Envelope bounds from Coulomb and oscillator tangents

(a) A particle in three dimensions has H = −∇² + V with V = −4/r − 1/(2√(r² + 4)) (ħ²/2m = 1). E(n, ℓ) is the level with n radial nodes and angular momentum ℓ. Enclose E(0, 0), E(0, 1) and E(1, 2).
(b) As in (a), with V = −4/r − 1/√(r² + 4).
(c) As in (a), with V = −4/r − 8/√(r² + 4).

Bounds are rounded outwards (lower ones down, upper ones up). Percentage gaps come from the rounded numbers as printed.

(a) Here V′ = 4/r² + r/(2(r² + 4)^(3/2)), and
  (r²V′)′ = 6r²/(r² + 4)^(5/2) ≥ 0
  (V′/r)′ = −12/r⁴ − 3r/(2(r² + 4)^(5/2)) ≤ 0
So V is convex in −1/r and concave in r². It lies above each tangent A − Z/r, with levels A − Z²/(2n + 2ℓ + 2)², and below each tangent B + ω²r², with levels B + ω(4n + 2ℓ + 3).

E(0, 0). The best Coulomb contact solves r³V′ = 2, near r = 0.499. At r = 1/2, Z = r²V′ = 4 + √17/578 and A = V + rV′ = −16√17/289, so E ≥ −16√17/289 − (2 + √17/1156)² > −4.243. For the oscillator r³V′ = 9/2 near 1.11. At r = 1, ω² = V′/(2r) = 2 + √5/100 and B = V − rV′/2 = −6 − 11√5/100, so E ≤ −6 − 11√5/100 + 3√(2 + √5/100) < −1.979.

E(0, 1). The best Coulomb contact solves r³V′ = 8, near r = 1.92. At r = 2, Z = r²V′ = 4 + √2/8 and A = V + rV′ = −√2/16, so E ≥ −√2/16 − (1 + √2/32)² > −1.179. For the oscillator r³V′ = 25/2 near 2.92. At r = 3, ω² = V′/(2r) = 2/27 + √13/676 and B = V − rV′/2 = −2 − 35√13/676, so E ≤ −2 − 35√13/676 + 5√(2/27 + √13/676) < −0.777.

E(1, 2). The best Coulomb contact solves r³V′ = 32, near r = 7.20. At r = 7, Z = r²V′ = 4 + 343√53/5618 and A = V + rV′ = −2√53/2809, so E ≥ −2√53/2809 − (1/2 + 343√53/44944)² > −0.314. For the oscillator r³V′ = 121/2 near 13.5. At r = 14, ω² = V′/(2r) = 1/1372 + √2/16000 and B = V − rV′/2 = −3/7 − 149√2/4000, so E ≤ −3/7 − 149√2/4000 + 11√(1/1372 + √2/16000) < −0.166.

The bounds, and their gap as a share of the state's kinetic energy, are
level | lower | upper | numerical (uncertified) | kinetic energy (uncertified) | gap
E(0, 0) | −4.243 | −1.979 | −4.2318 | 4.03 | 56%
E(0, 1) | −1.179 | −0.777 | −1.1643 | 1.08 | 37%
E(1, 2) | −0.314 | −0.166 | −0.3097 | 0.301 | 49%

(b) Here V′ = 4/r² + r/(r² + 4)^(3/2), and
  (r²V′)′ = 12r²/(r² + 4)^(5/2) ≥ 0
  (V′/r)′ = −12/r⁴ − 3r/(r² + 4)^(5/2) ≤ 0
So V is convex in −1/r and concave in r².

E(0, 0). The best Coulomb contact solves r³V′ = 2, near r = 0.498. At r = 1/2, Z = r²V′ = 4 + √17/289 and A = V + rV′ = −32√17/289, so E ≥ −32√17/289 − (2 + √17/578)² > −4.486. For the oscillator r³V′ = 9/2 near 1.09. At r = 1, ω² = V′/(2r) = 2 + √5/50 and B = V − rV′/2 = −6 − 11√5/50, so E ≤ −6 − 11√5/50 + 3√(2 + √5/50) < −2.202.

E(0, 1). The best Coulomb contact solves r³V′ = 8, near r = 1.85. At r = 2, Z = r²V′ = 4 + √2/4 and A = V + rV′ = −√2/8, so E ≥ −√2/8 − (1 + √2/16)² > −1.362. For the oscillator r³V′ = 25/2 near 2.76. At r = 3, ω² = V′/(2r) = 2/27 + √13/338 and B = V − rV′/2 = −2 − 35√13/338, so E ≤ −2 − 35√13/338 + 5√(2/27 + √13/338) < −0.917.

E(1, 2). The best Coulomb contact solves r³V′ = 32, near r = 6.56. At r = 7, Z = r²V′ = 4 + 343√53/2809 and A = V + rV′ = −4√53/2809, so E ≥ −4√53/2809 − (1/2 + 343√53/22472)² > −0.384. For the oscillator r³V′ = 121/2 near 12.2. At r = 12, ω² = V′/(2r) = 1/864 + √37/21904 and B = V − rV′/2 = −1/2 − 55√37/2738, so E ≤ −1/2 − 55√37/2738 + 11√(1/864 + √37/21904) < −0.205.

The bounds, and their gap as a share of the state's kinetic energy, are
level | lower | upper | numerical (uncertified) | kinetic energy (uncertified) | gap
E(0, 0) | −4.486 | −2.202 | −4.4638 | 4.06 | 56%
E(0, 1) | −1.362 | −0.917 | −1.3318 | 1.16 | 38%
E(1, 2) | −0.384 | −0.205 | −0.3739 | 0.353 | 51%

(c) Here V′ = 4/r² + 8r/(r² + 4)^(3/2), and
  (r²V′)′ = 96r²/(r² + 4)^(5/2) ≥ 0
  (V′/r)′ = −12/r⁴ − 24r/(r² + 4)^(5/2) ≤ 0
So V is convex in −1/r and concave in r².

E(0, 0). The best Coulomb contact solves r³V′ = 2, near r = 0.487. At r = 1/2, Z = r²V′ = 4 + 8√17/289 and A = V + rV′ = −256√17/289, so E ≥ −256√17/289 − (2 + 4√17/289)² > −7.89. For the oscillator r³V′ = 9/2 near 0.966. At r = 1, ω² = V′/(2r) = 2 + 4√5/25 and B = V − rV′/2 = −6 − 44√5/25, so E ≤ −6 − 44√5/25 + 3√(2 + 4√5/25) < −5.32.

E(0, 1). The best Coulomb contact solves r³V′ = 8, near r = 1.43. At r = 3/2, Z = r²V′ = 716/125 and A = V + rV′ = −256/125, so E ≥ −256/125 − (179/125)² > −4.10. For the oscillator r³V′ = 25/2 near 1.89. At r = 2, ω² = V′/(2r) = 1/4 + √2/8 and B = V − rV′/2 = −3 − 5√2/2, so E ≤ −3 − 5√2/2 + 5√(1/4 + √2/8) < −3.26.

E(1, 2). The best Coulomb contact solves r³V′ = 32, near r = 3.48. At r = 7/2, Z = r²V′ = 4 + 2744√65/4225 and A = V + rV′ = −256√65/4225, so E ≥ −256√65/4225 − (1/2 + 343√65/4225)² > −1.83. For the oscillator r³V′ = 121/2 near 5.65. At r = 6, ω² = V′/(2r) = 1/108 + √10/200 and B = V − rV′/2 = −1 − 29√10/50, so E ≤ −1 − 29√10/50 + 11√(1/108 + √10/200) < −1.09.

The bounds, and their gap as a share of the state's kinetic energy, are
level | lower | upper | numerical (uncertified) | kinetic energy (uncertified) | gap
E(0, 0) | −7.89 | −5.32 | −7.725 | 4.42 | 58%
E(0, 1) | −4.10 | −3.26 | −3.878 | 1.97 | 43%
E(1, 2) | −1.83 | −1.09 | −1.620 | 1.14 | 65%